He⁺ in a hard sphere with an electric field and a magnetic field

In atomic units and without spin, H = ½(p + A)² − 2/r + 0.8z, with A = (−y, x, 0), in the continuum ball r < 2, with ψ = 0 at its wall. Enclose E, the lowest level with L_z = 0. Levels are counted within that sector.

Bounds are rounded outwards (lower ones and floors down, upper ones up). Gaps come from the printed numbers.

Split off U = 0.8z + 0.5(x² + y²), which is at least −1.6 in the ball. The rest, including L_z, separates, and local energies bound its first levels:
level | orbital | at least | with U = −1.6
1 | 1s | −1.934 | −3.534
2 | 2p | 0.574 | −1.026
3 | 2s | 1.680 | 0.080
4 | 3d | 2.485 | 0.885

Try f = (2 − r)Y(0, 0), where Y(ℓ, m) are normalized spherical harmonics with Condon–Shortley signs.
  zY(0, 0) = r[(√3/3)Y(1, 0)], and ⟨r⟩ = 1.
  (x² + y²)Y(0, 0) = r²[(2/3)Y(0, 0) − (2√5/15)Y(2, 0)], and ⟨r²⟩ = 8/7.
With ⟨½p²⟩ = 5/4 and ⟨1/r⟩ = 5/4, E ≤ 1.25 − 2.5 + 8/21 ≤ −0.869, and the variance is 3.784. Temple's bound E ≥ ⟨H⟩ − variance/(ρ − ⟨H⟩) needs a floor ρ under level 2 but above ⟨H⟩, and −1.026 is too low.

To raise it, replace U by sU − 1.6(1 − s), so that every level rises with s. A floor ρ for one level then stays valid at larger s. There, each negative root of (H − ρ)v = μ(H − ρ)²v in a basis gives a floor ρ + 1/μ for one of the levels below (Lehmann). With 105 polynomials, and each s chosen beforehand from their Ritz values:
s | floor used | new floors, from level 1 | seconds, given the matrices
0.35 | 0.885 for level 4 | −2.915, −0.403, 0.810 | 0.006
1 | 0.810 for level 3 | −1.801, 0.623 | 0.008
With ρ = 0.623 as the floor for level 2, the single function f gives about −0.8690 − 3.784/1.492, so E ≥ −3.5. Four orthogonal functions, each normalized, do better:
function | row of H | row of H² | coefficient
(2 − r)Y(0, 0) | −0.87, 1.57, 0.49, 0 | 4.54, 1.69, 0.55, 1.23 | 10
(2 − r)(r − 1)Y(0, 0) | 1.57, 2.19, 0.33, 0.42 | 1.69, 19.25, 2.55, 4.98 | −2
r(2 − r)Y(1, 0) | 0.49, 0.33, 1.21, 1.41 | 0.55, 2.55, 5.33, 17.42 | −6
r(2 − r)(r − 5/4)Y(1, 0) | 0, 0.42, 1.41, 6.24 | 1.23, 4.98, 17.42, 78.31 | 1
That mixture has ⟨H⟩ ≈ −160.72/141 ≈ −1.14, ⟨H²⟩ ≈ 524.43/141 ≈ 3.72 and variance 2.42, so −2.6 ≤ E ≤ −1.1.

Lehmann's lower bound is Temple's for the best mixture. Here it and Ritz's upper bound use polynomials in r, x, y and z that vanish at the wall, and Δ ≈ 2.42 is the distance to level 2.
degree | functions | Lehmann from −1.026 | Lehmann from 0.623 | Ritz | gap/Δ | seconds, given the matrices
1 | 1 | no bound | −3.5 | −0.8 | 1.1 | 0.005
2 | 3 | −6.6 | −2.7 | −1.5 | 0.50 | 0.004
3 | 6 | −2.9 | −2.12 | −1.77 | 0.14 | 0.004
4 | 10 | −1.91 | −1.828 | −1.799 | 0.012 | 0.004
5 | 15 | −1.8056 | −1.8021 | −1.8005 | 6.6e-4 | 0.004
7 | 28 | −1.800629 | −1.8006208 | −1.8006171 | 1.5e-6 | 0.006
9 | 45 | −1.800617288 | −1.8006172805 | −1.8006172770 | 1.4e-9 | 0.004

The best function has ⟨z⟩ ≈ −0.116 (f has 0) and ⟨x² + y²⟩ ≈ 0.341 (f has 0.762), and its largest weights are 0.9810 on Y(0, 0), 0.0175 on Y(1, 0), 0.0014 on Y(2, 0), 4.1e-5 on Y(3, 0) and 1.7e-6 on Y(4, 0) (uncertified).

Scaling the applied fields:
factor | steps in s | level 2's floor before | after | lower | upper
0.1 | 0 | 0.414 | 0.414 | −1.93165 | −1.93164
0.3 | 1 | 0.094 | 0.578 | −1.92040 | −1.92039
0.7 | 1 | −0.546 | 0.492 | −1.86600 | −1.86599
1 | 2 | −1.026 | 0.623 | −1.80062 | −1.80061
1.3 | 3 | −1.506 | 0.655 | −1.71818 | −1.71817